Lowest level of a quantum-well structure with 450 meV barriers

In this cross-section the outer rectangles reach to infinity. The inner columns are 3, 8 and 5 nm wide, and the inner rows, from the top, 4, 8 and 6 nm high.

  1    2    3    4    5
  6   [7]  [8]  [9]  10
 11  [12] [13] [14] [15]
 16   17  [18] [19]  20
 21   22   23  [24]  25

Brackets mark the well material, with V = 0 and effective mass m = 0.025. Elsewhere V = 450 meV and m = 0.067. Bound the lowest level E of −∇·c∇ + V in the plane, where c = (38.1/m) meV·nm², and its binding energy below the continuum of the quantum wells. Then bound the probabilities of some well-occupied rectangles.

Bounds, including those on the binding energy and probabilities, are rounded outwards (lower ones down, upper ones up). Gaps, binding energies and the probabilities' ranges come from the printed bounds.

In meV and nm, c = 1524 in the well and 568.7 outside. Motion along any one column or row costs at least that line's one-dimensional lowest level ε.

line | well widths | ε ≥
column 1, 6, 11, 16, 21 | no well | 450
column 2, 7, 12, 17, 22 | 12 nm | 47.4
column 3, 8, 13, 18, 23 | 18 nm | 26.3
column 4, 9, 14, 19, 24 | unbounded | 0
column 5, 10, 15, 20, 25 | 8 nm | 80.3
row 1, 2, 3, 4, 5 | no well | 450
row 6, 7, 8, 9, 10 | 16 nm | 31.4
row 11, 12, 13, 14, 15 | unbounded | 0
row 16, 17, 18, 19, 20 | 13 nm | 42.4
row 21, 22, 23, 24, 25 | 5 nm | 136.2

The outermost lines put the continuum's edge between 80.393 and 80.394. With ε as the potential along the other axis, and the smaller c throughout, the adiabatic bound is E ≥ 30.3 by columns and 23.0 by rows. Hard walls around a 13×18 nm rectangle give E ≤ 1524×493π²/54756 ≤ 135.5, too high to show binding.

Hersch's method gives each shared border its own number p, and adds p∫ψ² over that border to the energy on one side and −p∫ψ² on the other, which changes nothing in total. Each rectangle then separates into intervals with these Robin coefficients at their ends (c∂ψ/∂n + pψ = 0), and E is at least the lowest rectangle's level. The table gives each interval's two coefficients and its ground state, with rounded constants and coordinates measured within the rectangle, and adds up the exact levels, each rounded down.

rectangle | x ends: ground state | y ends: ground state | level ≥
1 | (open, −350): exp(0.615x) | (−320, open): exp(−0.563y) | 450 − 215.5 − 180.1 = 54.4
2 | (350, −70): sin(0.242x + 0.37) | (−490, open): exp(−0.862y) | 450 + 33.2 − 422.3 = 60.9
3 | (70, 0): cos(0.107(8−x)) | (−480, open): exp(−0.844y) | 450 + 6.5 − 405.2 = 51.3
4 | (0, 410): cos(0.248x) | (−490, open): exp(−0.862y) | 450 + 34.9 − 422.3 = 62.6
5 | (−410, open): exp(−0.721x) | (−230, open): exp(−0.404y) | 450 − 295.7 − 93.1 = 61.2
6 | (open, −480): exp(0.844x) | (−70, 320): sin(0.159(4−y) + 0.28) | 450 − 405.2 + 14.4 = 59.2
7 | (480, −200): sin(0.130x + 0.39) | (−150, 490): sin(0.136(4−y) + 0.40) | 25.5 + 28.2 = 53.7
8 | (200, 40): cos(0.126x − 0.80) | (−150, 480): sin(0.134(4−y) + 0.40) | 24.2 + 27.2 = 51.4
9 | (−40, 240): cos(0.134x + 0.19) | (−160, 490): sin(0.126(4−y) + 0.37) | 27.4 + 24.0 = 51.4
10 | (−240, open): exp(−0.422x) | (−410, 230): cosh(0.722(4−y) + 0.63) | 450 − 101.3 − 296.7 = 52.0
11 | (open, −490): exp(0.862x) | (330, 70): sin(0.216y + 0.36) | 450 − 422.3 + 26.6 = 54.3
12 | (490, −230): sin(0.0844x + 0.26) | (240, 150): cos(0.164y − 0.77) | 10.8 + 40.7 = 51.5
13 | (230, 30): cos(0.128x − 0.87) | (90, 150): cos(0.132y − 0.42) | 24.8 + 26.7 = 51.5
14 | (−30, 170): cos(0.118x + 0.16) | (110, 160): cos(0.140y − 0.48) | 21.3 + 29.8 = 51.1
15 | (−170, open): exp(−0.112x) | (350, 410): cos(0.215y − 0.82) | −19.0 + 70.1 = 51.1
16 | (open, −340): exp(0.598x) | (180, −330): cosh(0.581y + 0.61) | 450 − 203.3 − 191.8 = 54.9
17 | (340, −410): cosh(0.723x + 1.2) | (390, −240): sinh(0.421y + 0.71) | 450 − 297.1 − 100.7 = 52.2
18 | (410, 10): sin(0.142x + 0.48) | (430, −90): sin(0.118y + 0.40) | 30.5 + 21.3 = 51.8
19 | (−10, 320): cos(0.170x + 0.039) | (290, −110): sin(0.0693y + 0.35) | 44.1 + 7.3 = 51.4
20 | (−320, open): exp(−0.563x) | (10, −350): cosh(0.616y + 0.029) | 450 − 180.1 − 216.0 = 53.9
21 | (open, −440): exp(0.774x) | (open, −180): exp(0.317y) | 450 − 340.5 − 57.0 = 52.5
22 | (440, −280): sinh(0.480x + 0.72) | (open, −390): exp(0.686y) | 450 − 130.8 − 267.5 = 51.7
23 | (280, −200): sinh(0.351x + 0.89) | (open, −430): exp(0.756y) | 450 − 70.2 − 325.2 = 54.6
24 | (200, 470): cos(0.264x − 0.46) | (open, −290): exp(0.190y) | 106.6 − 55.2 = 51.4
25 | (−470, open): exp(−0.827x) | (open, −10): exp(0.0176y) | 450 − 388.5 − 0.2 = 61.3

Hence E ≥ 51.1, set by rectangles 14 and 15. Subdividing tightens this. Each row below uses the optimal p on its grid for the lower bound, and Rayleigh–Ritz with piecewise biquadratic functions for the upper one. Those end in exponential tails.

parts per inner side | per open side | numbers p | lower | upper | gap/binding | time
1 | 1 | 40 | 51.60 | 58.60 | 26% | 7 ms
2 | 2 | 180 | 53.20 | 54.06 | 3.2% | 30 ms
4 | 4 | 760 | 53.55 | 53.77 | 0.83% | 80 ms
8 | 8 | 3120 | 53.684 | 53.740 | 0.21% | 0.3 s
16 | 17 | 13284 | 53.721 | 53.736 | 0.056% | 3.2 s

It binds by 26.657 to 26.673 meV (the table divides by the first), where the adiabatic bound allows 50.1 and the certificate 29.3.

Add a potential ±v where the ground state has probability P. As a trial state it gives E(±v) ≤ E ± vP, so with E ≤ 53.736, Hersch's lower bounds on E(+v) and E(−v) confine P.

place | v | E(+v) ≥ | E(−v) ≥ | proved range of P | best trial state
13 | 5 | 55.276 | 52.035 | 30.8% to 34.1% | 32.4%
14 | 5 | 54.637 | 52.701 | 18.0% to 20.7% | 19.4%
18 | 5 | 54.262 | 53.077 | 10.5% to 13.2% | 11.8%
15 | 5 | 54.140 | 53.169 | 8.0% to 11.4% | 9.7%
the barrier | 5 | 53.844 | 53.522 | 2.1% to 4.3% | 3.2%